Bounds on the magnetization of the Hubbard model with correlated hopping on a chain with four-rings and four sites per cell at n = 1

Spin-½ electrons move on an infinite one-dimensional lattice with sites A, B, C and D in each cell. Each cell's bonds, with the far end's cell offset in brackets, are of three types:
  α: A–B, A–D, B–C, C–D
  β: B–B(1), D–D(1)
  γ: B–D(1)
Coordination numbers are 2 for A and C, and 5 for B and D.

  H = Σ_bonds [−t T_ij + κ(X_ij + X_ji)] + Σ_sites U d_i,

with T_ij = Σ_σ (c†_iσ c_jσ + h.c.), n_i = n_i↑ + n_i↓, d_i = n_i↑ n_i↓ and X_ij = Σ_σ (c†_iσ c_jσ + h.c.) n_i,−σ. Here t = 1, κ = 0.6 and U = 2. There is n = 1 electron per site. Let m be twice the total Sᶻ per site, and e(m) the lowest energy per site at that m. How large can m be in a ground state, with and without a field term −b m?

Bounds are rounded outwards (lower ones down, upper ones up), the lines' intercepts down and trial values Φ up. Percentages come from the printed numbers, and the percentage of saturation is rounded up.

Lower bounds come from Anderson's argument. In a symmetry-averaged state equivalent terms have equal means, so one cell of H − μ Σ n_i − 2bSᶻ has the same mean as any cluster operator h with the same total coefficient for each type of term. That mean is at least the lowest level of h over all particle numbers. The equivalent sites are A ~ C and B ~ D. The coefficients are optimized on the sites A0 B0 D0 D1, and then on B0 D0 A1 B1 C1 D1 B2 D2, there with T_ij and S_i·S_j allowed on further pairs (S_i the spin at i), in 16 s a point. Sites are named by position, so B1 is site B of cell 1. Upper bounds are from matrix-product states of bond dimension up to 56. The gap between the two is given relative to the energy 0.266 that the lowest trial state gains over uncorrelated sites, filled at random so as to minimize just the on-site terms. These have energy 0.

At m = 1/4, with sites numbered from 1 as listed, the coefficients on four sites, at μ = 2.038 and b = 0.222, round to
  h = −1.637 T_12 − 2.363 T_13 − 2 T_34 − T_24 + 1.133 X_12 + 1.267 X_13 + 0.854 X_21 + 1.546 X_31 + 1.2 X_43 + 1.2 X_34 + 0.282 X_24 + 0.918 X_42 + 4 d_1 + 1.246 d_2 + 1.559 d_3 + 1.195 d_4 − 4.076 n_1 − 0.911 n_2 − 1.815 n_3 − 1.35 n_4 − 0.888 Sᶻ_1 − 0.239 Sᶻ_2 − 0.28 Sᶻ_3 − 0.369 Sᶻ_4.
With 0, 1, 2, … electrons the lowest levels are about 0.00, −6.62, −9.82, −10.454, −10.453, −10.19, −9.99, −9.25, −8.30. The proved minimum gives e ≥ [−10.4536 + 2.038 × 4 + 0.222]/4 ≥ −0.520.

At m = 5/6, the coefficients on four sites, at μ = 2.6 and b = 1.4, round to
  h = −2.09 T_12 − 1.91 T_13 − 2 T_34 − T_24 + 1.26 X_12 + 1.14 X_13 + 1.26 X_21 + 1.14 X_31 + 1.2 X_43 + 1.2 X_34 + 0.6 X_24 + 0.6 X_42 + 4 d_1 + 1.06 d_2 + 1.46 d_3 + 1.48 d_4 − 5.2 n_1 − 1.35 n_2 − 1.91 n_3 − 1.94 n_4 − 5.6 Sᶻ_1 − 1.4 Sᶻ_2 − 2.08 Sᶻ_3 − 2.12 Sᶻ_4.
The levels are about 0.00, −9.32, −13.84, −16.000, −16.000, −16.000, −15.57, −14.66, −12.80. The proved minimum gives e ≥ [−16.0001 + 2.6 × 4 + 1.4 × 10/3]/4 ≥ −0.234.

The table's other lower bounds, including all those on 8 sites, come from separate certificates that are not shown. Unless stated otherwise, what follows uses the better lower bound in each row. Full polarization is m = 1. Each certificate holds at every m, as a line of slope b below e(m).
m | lower bound, 4 sites | lower bound, 8 sites | upper bound | gap | the better bound's line
0 | −0.545 | −0.327 | −0.266 | 23% | −0.327
1/4 | −0.520 | −0.325 | −0.263 | 23% | −0.332 + 0.028m
1/2 | −0.445 | −0.308 | −0.240 | 26% | −0.38 + 0.144m
2/3 | −0.366 | −0.270 | −0.211 | 22% | −0.469 + 0.298m
3/4 | −0.317 | −0.243 | −0.192 | 19% | −0.52 + 0.369m
5/6 | −0.234 | −0.199 | −0.167 | 12% | −0.834 + 0.761m
The fully polarized state is a single product state, with e(1) = 0 exactly.

Without a field, no line may lie above a trial energy at the ground state's m. Here the state with m = 0 reaches −0.266, so m ≤ (−0.266 + 0.469)/0.298 ≤ 0.69. That is 69% of saturation at most. By convexity and spin reversal e(0) is the minimum, so full polarization costs at least 0.000 + 0.266 = 0.266 and at most 0.000 + 0.327 = 0.327 per site. To beat the state with m = 5/6, saturation needs b ≥ (0.000 + 0.167)/(1/6) ≥ 1.002.

In a field, m minimizes e − bm. A line a + sm and a trial value Φ of e − bm then require a + (s − b)m ≤ Φ.
  At b = 0.2 the state with m = 2/3 reaches −0.344, so m ≥ (−0.344 + 0.327)/(0 − 0.2) ≥ 0.08 and m ≤ (−0.344 + 0.834)/(0.761 − 0.2) ≤ 0.88.
  At b = 0.3 the state with m = 3/4 reaches −0.417, so m ≥ (−0.417 + 0.332)/(0.028 − 0.3) ≥ 0.31 and m ≤ (−0.417 + 0.834)/(0.761 − 0.3) ≤ 0.91.
  At b = 0.5 the state with m = 5/6 reaches −0.583, so m ≥ (−0.583 + 0.380)/(0.144 − 0.5) ≥ 0.57 and m ≤ (−0.583 + 0.834)/(0.761 − 0.5) ≤ 0.97.
  At b = 0.6 the state with m = 5/6 reaches −0.667, so m ≥ (−0.667 + 0.469)/(0.298 − 0.6) ≥ 0.65.

Convexity also brackets the field that holds a given m between chords (lower limits under 0.01 are left out):
  m = 1/4: b ≤ (−0.192 + 0.325)/0.5 ≤ 0.27
  m = 1/2: b ≤ (−0.167 + 0.308)/(1/3) ≤ 0.43
  m = 2/3: b ≤ (−0.167 + 0.270)/(1/6) ≤ 0.62
  m = 3/4: b ≥ (−0.243 + 0.263)/0.5 ≥ 0.04 and b ≤ (−0.167 + 0.243)/(1/12) ≤ 0.92
  m = 5/6: b ≥ (−0.199 + 0.240)/(1/3) ≥ 0.12 and b ≤ (0.000 + 0.199)/(1/6) ≤ 1.20